The lowest ¹S level of Li⁺, with the nucleus screened at κ = 0.3

Two electrons move in continuous space around a fixed nucleus of charge 3. In atomic units,
H = p₁²/2 + p₂²/2 − 3exp(−0.3r₁)/r₁ − 3exp(−0.3r₂)/r₂ + 1/r₁₂.
The ¹S sector has L = 0, even parity and symmetry in the positions of 1 and 2. Its continuum starts at E∞, the screened 1s energy of Li²⁺. Enclose its lowest level E₁, relative to the binding energy B₁ = E∞ − E₁, taking the bound on E₂ from a homotopy.

Bounds and the final range are rounded outwards (lower ends down, upper ends up), but Ritz values along the path to the nearest. Gaps, shortfalls and margins come from the printed numbers, unless stated otherwise.

The start. Dropping 1/r₁₂ leaves H(0), two electrons in −3exp(−0.3r)/r. Counting nodes in interval arithmetic gives −3.66352228 ≤ E∞ ≤ −3.66352227. Every other orbital lies above −0.46, and twice that exceeds E∞, so below E∞ one electron stays in 1s. Screening raises a level by between 0 and 0.9:
orbital | Coulomb | screened ≥ | Coulomb + 0.9
1s | −4.5000 | −3.6636 | −3.6000
2s | −1.1250 | −0.4494 | −0.2250
There is no 3s level below −0.07.
Adding E∞, the lowest ¹S levels of H(0) are at least −7.328 (1s²), −4.113 (1s2s) and −3.734 (all the rest).

The homotopy. H(t) = H(0) + t/r₁₂ increases with t, so a lower bound on a level holds for all later t. Each step picks a t at which level j is still under the known bound ρ on level j + 1, and bounds level j by Temple's inequality, Eⱼ ≥ ⟨H⟩ − σ²/(ρ − ⟨H⟩), for a function of 81 terms with variance σ². It starts from H(0)'s level 3, and rounds each bound down:
t | known | ⟨H(t)⟩ | σ² | new
0.675 | E₃ ≥ −3.734 | −3.7425 | 8.40e-5 | E₂ ≥ −3.753
So the index falls from 3 to 2.

The lowest Ritz values along the path, in the homotopy's space of 81 terms, with – for those above E∞:
t | E₁ | E₂
0 | −7.327 | −4.113
0.25 | −6.872 | −3.961
0.5 | −6.437 | −3.827
0.75 | −6.021 | −3.709
1 | −5.624 | –

Temple and Lehmann. Take the bound on E₂ as ρ = −3.753. No level lies between E₁ and ρ, so (H − E₁)(H + 3.753) ≥ 0. Any ψ with ⟨H⟩ < −3.753 and variance σ² then gives E₁ ≥ ⟨H⟩ − σ²/(−3.753 − ⟨H⟩). Temple's bound uses the lowest Rayleigh–Ritz function, and Lehmann's the function that maximizes the right-hand side, among
ψ = P(Ω) exp(−3r₁ − 3r₂) + P(Ω − 2) exp(−6.6r₁ − 6.6r₂) + (1 ↔ 2),
where each P(n) is any polynomial of degree n in r₁, r₂, r₁₂ (absent for n < 0). The table gives the Ritz upper bound, that function's variance, the two lower bounds, and the gap from Lehmann to Ritz.
Ω | terms | Ritz | σ² | Temple | Lehmann | gap/B₁ | seconds
0 | 1 | −5.4 | 2.56 | −7.0 | −7.0 | 0.82 | 0.02
1 | 3 | −5.607 | 0.435 | −5.85 | −5.72 | 0.058 | 0.03
2 | 8 | −5.6237 | 0.0426 | −5.647 | −5.634 | 0.0053 | 0.08
3 | 16 | −5.62415 | 0.00765 | −5.6283 | −5.6266 | 0.0012 | 0.1
5 | 47 | −5.624243 | 2.36e-4 | −5.62437 | −5.624316 | 3.7e-5 | 0.6
7 | 104 | −5.6242444 | 8.24e-6 | −5.6242489 | −5.6242468 | 1.2e-6 | 2
Interval arithmetic certifies −5.6242468 ≤ E₁ ≤ −5.6242444, and the upper bound gives the scale B₁ ≈ 1.961.

A certificate of 8 terms:
ψ = (1 + 0.88r₂² − 0.47r₁r₂ + 1.1r₂r₁₂ − 0.14r₁₂² − 0.41r₂²r₁₂) exp(−3r₁ − 3r₂) + (4.3r₂r₁₂ + 2.8r₁r₂r₁₂) exp(−6.6r₁ − 6.6r₂) + (1 ↔ 2)
has ⟨H⟩ ≈ −5.6218 and σ² ≈ 0.0482. Subtracting 0.0482/1.8688 gives E₁ ≥ −5.648, which is 0.012 B₁ short of the upper bound. Refitting without each term in turn, with unrounded coefficients, multiplies the shortfall by 93, 5.4, 4.3, 5.9, 1.8, 1.6, 4.8, 1.3.

Where the slack in E₁ is. By quadrature, each range of the larger distance holds these shares of the Ritz function's probability and variance:
max(r₁, r₂) | probability at Ω = 5 | σ² at Ω = 2 | σ² at Ω = 5
below 0.2 | 0.8% | 30.8% | 12.7%
0.2 to 0.4 | 10.8% | 27.8% | 18.2%
0.4 to 0.9 | 57.9% | 20.9% | 57.4%
0.9 to 2 | 29.8% | 19.5% | 10.5%
above 2 | 0.7% | 1.0% | 1.2%

What the starting level buys:
start at t = 0 | steps in t | E₂ ≥ | margin over E₁'s upper bound, in B₁
E₂ ≥ −4.113 | none | −4.113 | 0.77
E₃ ≥ −3.734 | 0.675 | −3.753 | 0.95

What follows. One unit of energy is about 27.211 eV, and the approximate values come from the lower ends. The last 2 columns show how far each lower bound falls short of the best upper one, divided by that level's scale.
k | Bₖ | ≈ Bₖ in eV | H(0) | Lehmann
1 | 1.9607221 to 1.9607246 | 53.4 | 0.87 | 1.2e-6
Any second ¹S level is bound by at most 0.090.